The minimal polynomial of six Majorana fermions with six couplings

The γᵢ are Hermitian, with γᵢγⱼ + γⱼγᵢ = 2δᵢⱼ, and act on 8 states, of both fermion parities. A string is a Hermitian product such as iγ₁γ₂, and squares to 1. Without writing a matrix, find the lowest eigenvalue E₀ of
  (a) H = 4iγ₁γ₃ + 4iγ₁γ₄ + 2iγ₄γ₅ + 4iγ₅γ₆ + γ₁γ₂γ₄γ₅ − 3γ₁γ₂γ₅γ₆
  (b) H = iγ₁γ₃ − iγ₁γ₄ − iγ₄γ₅ − iγ₅γ₆ − γ₁γ₂γ₄γ₅ − γ₁γ₂γ₅γ₆
  (c) H = iγ₁γ₃ + iγ₁γ₄ + iγ₄γ₅ − iγ₅γ₆ + γ₁γ₂γ₄γ₅ + γ₁γ₂γ₅γ₆

Bounds are rounded outwards (lower ones down, upper ones up). Percentages come from the rounded numbers as printed, and are rounded up.

(a) In H², only commuting pairs leave cross terms:
  2(4iγ₁γ₃)(2iγ₄γ₅) = −16γ₁γ₃γ₄γ₅
  2(4iγ₁γ₃)(4iγ₅γ₆) = −32γ₁γ₃γ₅γ₆
  2(4iγ₁γ₄)(4iγ₅γ₆) = −32γ₁γ₄γ₅γ₆
  2(4iγ₁γ₄)(γ₁γ₂γ₄γ₅) = 8iγ₂γ₅
  2(2iγ₄γ₅)(γ₁γ₂γ₄γ₅) = −4iγ₁γ₂
  2(4iγ₅γ₆)(−3γ₁γ₂γ₅γ₆) = 24iγ₁γ₂
Multiplying on,
  H² = 62 − 16γ₁γ₃γ₄γ₅ − 32γ₁γ₃γ₅γ₆ − 32γ₁γ₄γ₅γ₆ + 8iγ₂γ₅ + 20iγ₁γ₂
  H³ = 408iγ₁γ₃ + 384iγ₁γ₄ + 168iγ₄γ₅ + 564iγ₅γ₆ + 54γ₁γ₂γ₄γ₅ − 266γ₁γ₂γ₅γ₆ − 64iγ₃γ₅ + 80γ₂γ₃γ₄γ₆ + 88iγ₁γ₆ + 32γ₁γ₂γ₃γ₅
  H⁴ = 6612 − 1984γ₁γ₃γ₄γ₅ − 3968γ₁γ₃γ₅γ₆ − 3968γ₁γ₄γ₅γ₆ + 992iγ₂γ₅ + 2480iγ₁γ₂

Try H⁴ = a + bH + cH² + dH³. Four of the coefficients require
  γ₁γ₃γ₄γ₅: −16c = −1984
  iγ₃γ₅: −64d = 0
  constant: a + 62c = 6612
  iγ₁γ₃: 4b + 408d = 0
The only solution is a = −1076, b = 0, c = 124, d = 0, and it fits every string. No lower degree works, so the eigenvalues are exactly the roots of x⁴ − 124x² + 1076. The largest x² is 62 + 4√173 ≈ 114.6118, so E₀ = −√(62 + 4√173).

For comparison, start from the uniform mixture with iγ₁γ₄ = iγ₅γ₆ = −1. With c = cos θ and s = sin θ, U = exp(iθG/2) has U†PU = cP + i·sPG if P anticommutes with G. Apply U in turn for
  G = iγ₃γ₄, c₁ = 21/29, s₁ = −20/29
  G = γ₂γ₄γ₅γ₆, c₂ = 4/5, s₂ = 3/5
  G = iγ₄γ₆, c₃ = 40/41, s₃ = 9/41
Only products of the fixed strings have nonzero means in the starting state, so ⟨iγ₁γ₃⟩ = s₁ = −20/29, ⟨iγ₁γ₄⟩ = −c₁c₂c₃ = −672/1189, ⟨iγ₄γ₅⟩ = −s₃ = −9/41, ⟨iγ₅γ₆⟩ = −c₃ = −40/41, ⟨γ₁γ₂γ₄γ₅⟩ = c₁s₂s₃ = 567/5945, ⟨γ₁γ₂γ₅γ₆⟩ = c₁s₂c₃ = 504/1189. This gives ⟨H⟩ = 4·(−20/29) + 4·(−672/1189) + 2·(−9/41) + 4·(−40/41) + 567/5945 − 3·(504/1189) ≤ −10.5370. So −10.7057 ≤ E₀ ≤ −10.7056, and that state misses at most 1.6% of E₀.

(b) The cross terms are
  2(iγ₁γ₃)(−iγ₄γ₅) = 2γ₁γ₃γ₄γ₅
  2(iγ₁γ₃)(−iγ₅γ₆) = 2γ₁γ₃γ₅γ₆
  2(−iγ₁γ₄)(−iγ₅γ₆) = −2γ₁γ₄γ₅γ₆
  2(−iγ₁γ₄)(−γ₁γ₂γ₄γ₅) = 2iγ₂γ₅
  2(−iγ₄γ₅)(−γ₁γ₂γ₄γ₅) = −2iγ₁γ₂
  2(−iγ₅γ₆)(−γ₁γ₂γ₅γ₆) = −2iγ₁γ₂
Multiplying on,
  H² = 6 + 2γ₁γ₃γ₄γ₅ + 2γ₁γ₃γ₅γ₆ − 2γ₁γ₄γ₅γ₆ + 2iγ₂γ₅ − 4iγ₁γ₂
  H³ = 10iγ₁γ₃ − 10iγ₁γ₄ − 12iγ₄γ₅ − 14iγ₅γ₆ − 12γ₁γ₂γ₄γ₅ − 10γ₁γ₂γ₅γ₆ − 2iγ₃γ₅ + 2γ₁γ₂γ₃γ₅
  H⁴ = 68 + 24γ₁γ₃γ₄γ₅ + 24γ₁γ₃γ₅γ₆ − 24γ₁γ₄γ₅γ₆ + 24iγ₂γ₅ − 48iγ₁γ₂

Try H⁴ = a + bH + cH² + dH³. Four of the coefficients require
  γ₁γ₃γ₄γ₅: 2c = 24
  iγ₃γ₅: −2d = 0
  constant: a + 6c = 68
  iγ₁γ₃: b + 10d = 0
The only solution is a = −4, b = 0, c = 12, d = 0, which fits every string and gives x⁴ − 12x² + 4 = (x² − 4x + 2)(x² + 4x + 2). The factor x² + 4x + 2 first vanishes at −2 − √2 ≈ −3.41 and x² − 4x + 2 first vanishes at 2 − √2 ≈ 0.59. The lowest root is −2 − √2 ≈ −3.4142.

Dividing out that root leaves q(x) = x³ + (−2 − √2)x² + (−6 + 4√2)x + 4 − 2√2, with q(E₀) = −32 − 32√2, and the projector on the lowest level is
  q(H)/q(E₀) = (1/4)[1 − (i/2)γ₁γ₃ + (i/2)γ₁γ₄ + (i/4 + i√2/4)γ₄γ₅ + (i√2/2)γ₅γ₆ + (1/4 + √2/4)γ₁γ₂γ₄γ₅ + (1/2)γ₁γ₂γ₅γ₆ + (√2/4)γ₁γ₃γ₄γ₅ + (√2/4)γ₁γ₃γ₅γ₆ − (√2/4)γ₁γ₄γ₅γ₆ + (i√2/4)γ₂γ₅ − (i√2/2)γ₁γ₂ + (−i/4 + i√2/4)γ₃γ₅ + (1/4 − √2/4)γ₁γ₂γ₃γ₅].
Its trace is 8·(1/4) = 2, the number of ground states, and each coefficient in the bracket is that string's mean over them. As a check, ⟨H⟩ = −1/2 − 1/2 − 1/4 − √2/4 − √2/2 − 1/4 − √2/4 − 1/2 = −2 − √2.

(c) The cross terms are
  2(iγ₁γ₃)(iγ₄γ₅) = −2γ₁γ₃γ₄γ₅
  2(iγ₁γ₃)(−iγ₅γ₆) = 2γ₁γ₃γ₅γ₆
  2(iγ₁γ₄)(−iγ₅γ₆) = 2γ₁γ₄γ₅γ₆
  2(iγ₁γ₄)(γ₁γ₂γ₄γ₅) = 2iγ₂γ₅
  2(iγ₄γ₅)(γ₁γ₂γ₄γ₅) = −2iγ₁γ₂
  2(−iγ₅γ₆)(γ₁γ₂γ₅γ₆) = 2iγ₁γ₂
Multiplying on,
  H² = 6 − 2γ₁γ₃γ₄γ₅ + 2γ₁γ₃γ₅γ₆ + 2γ₁γ₄γ₅γ₆ + 2iγ₂γ₅
  H³ = 10iγ₁γ₃ + 10iγ₁γ₄ + 8iγ₄γ₅ − 10iγ₅γ₆ + 8γ₁γ₂γ₄γ₅ + 6γ₁γ₂γ₅γ₆ − 2iγ₃γ₅ − 4γ₂γ₃γ₄γ₆ − 4iγ₁γ₆ + 2γ₁γ₂γ₃γ₅
  H⁴ = 52 − 24γ₁γ₃γ₄γ₅ + 24γ₁γ₃γ₅γ₆ + 24γ₁γ₄γ₅γ₆ + 24iγ₂γ₅

Try H⁴ = a + bH + cH² + dH³. Four of the coefficients require
  γ₁γ₃γ₄γ₅: −2c = −24
  iγ₃γ₅: −2d = 0
  constant: a + 6c = 52
  iγ₁γ₃: b + 10d = 0
The only solution is a = −20, b = 0, c = 12, d = 0, which fits every string and gives x⁴ − 12x² + 20 = (x² − 10)(x² − 2). The factor x² − 10 first vanishes at −√10 ≈ −3.16 and x² − 2 first vanishes at −√2 ≈ −1.41. The lowest root is −√10 ≈ −3.1623.

Now q(x) = x³ − √10 x² − 2x + 2√10, with q(E₀) = −16√10, and
  q(H)/q(E₀) = (1/4)[1 − (i√10/5)γ₁γ₃ − (i√10/5)γ₁γ₄ − (3i√10/20)γ₄γ₅ + (i√10/5)γ₅γ₆ − (3√10/20)γ₁γ₂γ₄γ₅ − (√10/10)γ₁γ₂γ₅γ₆ − (1/2)γ₁γ₃γ₄γ₅ + (1/2)γ₁γ₃γ₅γ₆ + (1/2)γ₁γ₄γ₅γ₆ + (i/2)γ₂γ₅ + (i√10/20)γ₃γ₅ + (√10/10)γ₂γ₃γ₄γ₆ + (i√10/10)γ₁γ₆ − (√10/20)γ₁γ₂γ₃γ₅].
Its trace is 8·(1/4) = 2. As a check, ⟨H⟩ = −√10/5 − √10/5 − 3√10/20 − √10/5 − 3√10/20 − √10/10 = −√10.